Bounds on the magnetization curve of the spin-1/2 Heisenberg antiferromagnet on the bilayer trellis lattice, J = (1, 1/3, 1/2, 1/2)

Spins 1/2 sit on the infinite bilayer trellis lattice. Its 2D cell has four sites (A1 to A4), and A1(1,0) is A1 shifted by (1,0) cells. Each cell's twelve bonds form four symmetry classes:
class 1, J₁ = 1: A1–A1(1,0), A2–A2(1,0), A3–A3(1,0), A4–A4(1,0) (in a layer, making chains)
class 2, J₂ = 1/3: A1–A2, A1–A2(1,0), A3–A4, A3–A4(−1,0) (in a layer, making chains)
class 3, J₃ = 1/2: A1–A2(0,1), A3–A4(0,−1) (in a layer, making dimers)
class 4, J₄ = 1/2: A1–A4, A2–A3 (rungs, making dimers)
H = Σ J Sᵢ·Sⱼ − h Σ Sᶻᵢ counts each bond once, with ħ = 1. Bound the ground-state energy per site e at every h ≥ 0, and the field h* at which all spins become polarized.

Decimal bounds and ranges are rounded outwards (lower ends down, upper ends up), the cone's coefficient of sin²θ up and its highest h down. Gaps and the trial energy's size come from the rounded bounds.

Let c₁, c₂, c₃, c₄ be the mean of ⟨S·S⟩ over each class, and m that of ⟨Sᶻ⟩. Then e = c₁ + (1/3)c₂ + (1/4)c₃ + (1/4)c₄ − hm. A piece with total spin T has Tᶻ ≤ T, so any rising line under its levels, plotted against T, is an operator inequality in Tᶻ. Averaged over the piece's symmetry copies, it holds for these means in any state. S₁, S₂, … are a piece's spins as listed, and a sum of spins shares its letter with its quantum number.

The bond A1–A1(1,0) has levels −3/4, 1/4 at T = 0, 1, so c₁ ≥ max[−3/4, 2m − 3/4].
The bond A1–A2 likewise gives c₂ ≥ max[−3/4, 2m − 3/4].
The bond A1–A2(0,1) likewise gives c₃ ≥ max[−3/4, 2m − 3/4].
The bond A1–A4 likewise gives c₄ ≥ max[−3/4, 2m − 3/4].
(a) On the four-arm star {A1, A4, A1(1,0), A1(−1,0), A2(0,1)}, K = S₂+S₃+S₄+S₅ and T = S₁+K give S₁·K = (1/2)T(T+1) − (1/2)K(K+1) − 3/8. Its lowest level for each T is −1, −3/2, 1 at T = 1/2, 3/2, 5/2, and Tᶻ averages to 5m. So
  2c₁ + c₃ + c₄ ≥ max[−3/2, (25/2)m − 21/4].
(b) On the triangle {A1, A2, A2(1,0)}, T = S₁+S₂+S₃ gives S₁·S₂ + S₁·S₃ + S₂·S₃ = (1/2)T(T+1) − 9/8. Its lowest level for each T is −3/4, 3/4 at T = 1/2, 3/2, and Tᶻ averages to 3m. So
  c₁ + 2c₂ ≥ max[−3/4, (9/2)m − 3/2].

Minimizing e under these, with c₁ ≤ 1/4, c₂ ≤ 1/4, c₃ ≤ 1/4, c₄ ≤ 1/4 and |m| ≤ 1/2, gives a broken line:
h | optimal c₁, c₂, c₃, c₄ | optimal m | e ≥
0 to 2/3 | −3/4, 0, 1/4, −1/4 | 0 | −3/4
2/3 to 17/12 | −5/12, −1/6, −1/4, −5/12 | 1/6 | −23/36 − (1/6)h
17/12 to 41/12 | −3/8, −9/64, −3/8, −3/8 | 3/16 | −39/64 − (3/16)h
above 41/12 | 1/4, 1/4, 1/4, 1/4 | 1/2 | 11/24 − (1/2)h
As e is concave in h, and its slope is at least −1/2, only the corners need proof, each by a positive combination of the inequalities:
  h = 0: e = (1/3)c₁ + (1/4)(2c₁ + c₃ + c₄) + (1/6)(c₁ + 2c₂) ≥ −1/4 − 3/8 − 1/8 = −3/4
  h = 2/3: e = (1/3)(c₁ − 2m) + (1/4)(2c₁ + c₃ + c₄) + (1/6)(c₁ + 2c₂) ≥ −1/4 − 3/8 − 1/8 = −3/4
  h = 17/12: e = (1/3)(c₁ − 2m) + (1/4)(2c₁ + c₃ + c₄) + (1/12)(2c₁ + 4c₂ − 9m) ≥ −1/4 − 3/8 − 1/4 = −7/8
  h = 41/12: e = (5/6)(c₁ − 2m) + (1/4)(c₃ − 2m) + (1/4)(c₄ − 2m) + (1/12)(2c₁ + 4c₂ − 9m) ≥ −5/8 − 3/16 − 3/16 − 1/4 = −5/4

Trial states give upper bounds. In the cone state the spins have azimuth 0° at A1, 95° at A2, 275° at A3, 180° at A4, advancing by 170° and 85° per cell along the axes, and one polar angle θ. So e ≤ −0.3784 sin²θ + (11/24) cos²θ − (1/2)h cos θ, which is least at cos θ ≈ 0.2988 h, up to 1.
State 1 has all spins up: c₁ = 1/4, c₂ = 1/4, c₃ = 1/4, c₄ = 1/4 and m = 1/2, so e ≤ 11/24 − (1/2)h.

The pieces are added one at a time below. Gaps are relative to 0.378, the size of the trial energy at h = 0. The last column is what the inequalities allow once e is at most the trial energy, before that is rounded.
h | e ≥ from bonds | with (a) | with (b) | e ≤ | gap | m over its saturated value
0 | −1.375 | −1.000 | −0.750 | −0.378 (cone) | 98% | ≤ 0.52
0.5 | −1.375 | −1.000 | −0.750 | −0.397 (cone) | 93% | ≤ 0.59
1 | −1.375 | −1.000 | −0.806 | −0.453 (cone) | 93% | ≤ 0.66
1.5 | −1.375 | −1.000 | −0.891 | −0.546 (cone) | 91% | ≤ 0.74
2 | −1.375 | −1.063 | −0.985 | −0.677 (cone) | 81% | ≤ 0.81
2.5 | −1.375 | −1.157 | −1.079 | −0.845 (cone) | 62% | 0.10 to 0.89
3 | −1.375 | −1.250 | −1.172 | −1.050 (cone) | 32% | 0.25 to 0.96

Above h = 41/12 the lower bound equals the polarized state's energy, so h* ≤ 41/12. The cone is lower than that state up to h = 3.346. So 3.346 ≤ h* ≤ 3.417.